The scattering parameter of the finite-range potential −ln(r)/√r in four dimensions, ℓ = 0, bounded by its Born series

In the continuum in four dimensions, H = −∇² + g v(r) (ħ = 1, mass ½), with v(r) = −ln(r)/√r for r < 1 and v = 0 beyond. At zero energy and ℓ = 0 the radial function R approaches 1 − a/r². How tightly do N Born terms confine a at g = 100 and g = −6.9, and what changes with ℓ = 1?

Bounds are rounded outwards (lower ones down, upper ones up), as is the limit on the eigenvalues x, but coefficients in formulas go to the nearest. Percentages, except shares of μ, come from the printed numbers.

Expand R = Σ(−g)ⁿfₙ from the free solution f₀ = 1. Later orders are bounded and solve −fₙ₊₁″ − 3fₙ₊₁′/r = v fₙ with fₙ₊₁′(1) = −2fₙ₊₁(1). Then a = m₀g − m₁g² + m₂g³ − …, with mₙ = fₙ₊₁(1).

v f₀ = −ln(r)/√r
f₁ = 2/9 − 80r^(3/2)/441 + 4r^(3/2) ln(r)/21
m₀ = 2/49 ≈ 0.04081633
v f₁ = −2 ln(r)/(9√r) + 80r ln(r)/441 − 4r ln²(r)/21
f₂ = 128/3969 − 160r^(3/2)/3969 + 8r^(3/2) ln(r)/189 + 5944r³/496125 − 848r³ ln(r)/33075 + 4r³ ln²(r)/315
m₁ = 24/6125 ≈ 0.003918367
m₂ ≈ 0.0004279365, m₃ ≈ 0.00004829059, m₄ ≈ 5.502221×10⁻⁶, m₅ ≈ 6.288262×10⁻⁷, m₆ ≈ 7.193645×10⁻⁸

These are moments of a positive measure μ on the eigenvalues x of the Birman–Schwinger kernel K = √v (−∇²)⁻¹ √v, and a = ∫ g dμ/(1 + gx). Here Tr K = 2/9 ≈ 0.22222 and Tr K² = 20/1323 ≈ 0.015117, which exceeds each x², so 0 < x < 1/8.1. For g > −8.1, Jensen's inequality for dμ shows that (2g/49)/(1 + 12g/125) is below a for repulsion and above it for attraction. For x dμ it gives a ≤ 2g/49 − (24g²/6125)/(1 + 0.109213g). For (1 − 8.1x)dμ, whose mean is (m₁ − 8.1m₂)/(m₀ − 8.1m₁) ≈ 0.0498022, it gives a ≥ 0.0152154g/(1 + 0.0498022g) + 0.0256009g/(1 + 10g/81). With m₀m₂ − m₁² ≈ 2.1132×10⁻⁶, m₀m₃ − m₁m₂ ≈ 2.9423×10⁻⁷ and m₁m₃ − m₂² ≈ 6.0906×10⁻⁹, the two-point Gauss rule sharpens the first formula to (2g/49 + 0.00176473g²)/(1 + 0.139236g + 0.00288220g²). Decimals are shown rounded, while these formulas, the Born sums and the bounds use unrounded ones. The tables use such rules for N moments, fixing nodes at the ends of the range as needed (Radau, Lobatto), and gaps are relative to a as found by direct integration.

At g = 100 the series diverges, its radius being below m₀/m₁ ≈ 10.42:
N | Born sum | lower | upper | gap
1 | 4.082 | 0.305 | 4.09 | 722%
2 | −35.10 | 0.385 | 1.146 | 145%
3 | 392.8 | 0.446 | 0.795 | 67%
4 | −4436 | 0.496 | 0.688 | 37%
5 | 50590 | 0.501 | 0.548 | 9.0%
6 | −578200 | 0.5205 | 0.544 | 4.5%
7 | 6615000 | 0.5210 | 0.5256 | 0.88%
Direct integration (uncertified) gives 0.5239, so the upper bound has 85% of the slack at N = 4. The hard sphere's a ≤ 1 beats the upper bound up to N = 2.

At g = −6.9 the sector has no bound state, since 6.9 < 8.1:
N | Born sum | lower | upper | gap
1 | −0.2816 | −1.91 | −0.28 | 145%
2 | −0.4682 | −1.55 | −0.83 | 64%
3 | −0.6088 | −1.36 | −1.038 | 29%
4 | −0.7182 | −1.26 | −1.1196 | 12%
5 | −0.8043 | −1.154 | −1.12607 | 2.5%
6 | −0.8721 | −1.1305 | −1.126817 | 0.33%
7 | −0.9257 | −1.12701 | −1.1268461 | 0.015%
Direct integration (uncertified) gives −1.1268479, so the four-term sum misses by 36% and the Gauss rule by 0.64%.

With ℓ = 1, R approaches r − a/r³, R/r = Σ(−g)ⁿfₙ, f₀ = 1 and −fₙ₊₁″ − 5fₙ₊₁′/r = v fₙ with fₙ₊₁′(1) = −4fₙ₊₁(1):
v f₀ = −ln(r)/√r
f₁ = 1/9 − 112r^(3/2)/1089 + 4r^(3/2) ln(r)/33
m₀ = 1/121 ≈ 0.008264463
v f₁ = −ln(r)/(9√r) + 112r ln(r)/1089 − 4r ln²(r)/33
f₂ = 71/9801 − 112r^(3/2)/9801 + 4r^(3/2) ln(r)/297 + 14792r³/3361743 − 1664r³ ln(r)/160083 + 4r³ ln²(r)/693
m₁ = 9/41503 ≈ 0.0002168518
m₂ ≈ 7.280117×10⁻⁶, m₃ ≈ 2.663868×10⁻⁷
Now Tr K = 1/9 ≈ 0.11111 and Tr K² = 7/3267 ≈ 0.0021426, so 0 < x < 1/21. For g > −21, 0.00581626g/(1 + 0.0172397g) + 0.00244820g/(1 + g/21) ≤ a ≤ g/121 − (9g²/41503)/(1 + 0.0335719g). At g = 100 that is 0.256 ≤ a ≤ 0.329, around the integrated 0.2817, a gap of 26% instead of 67%. The Gauss rule (g/121 + 0.000174838g²)/(1 + 0.0473945g + 0.000362693g²) gives a ≥ 0.2749. Numerically, the largest x is 1/25.61 instead of 1/8.737, and its share of μ 51% instead of 78%.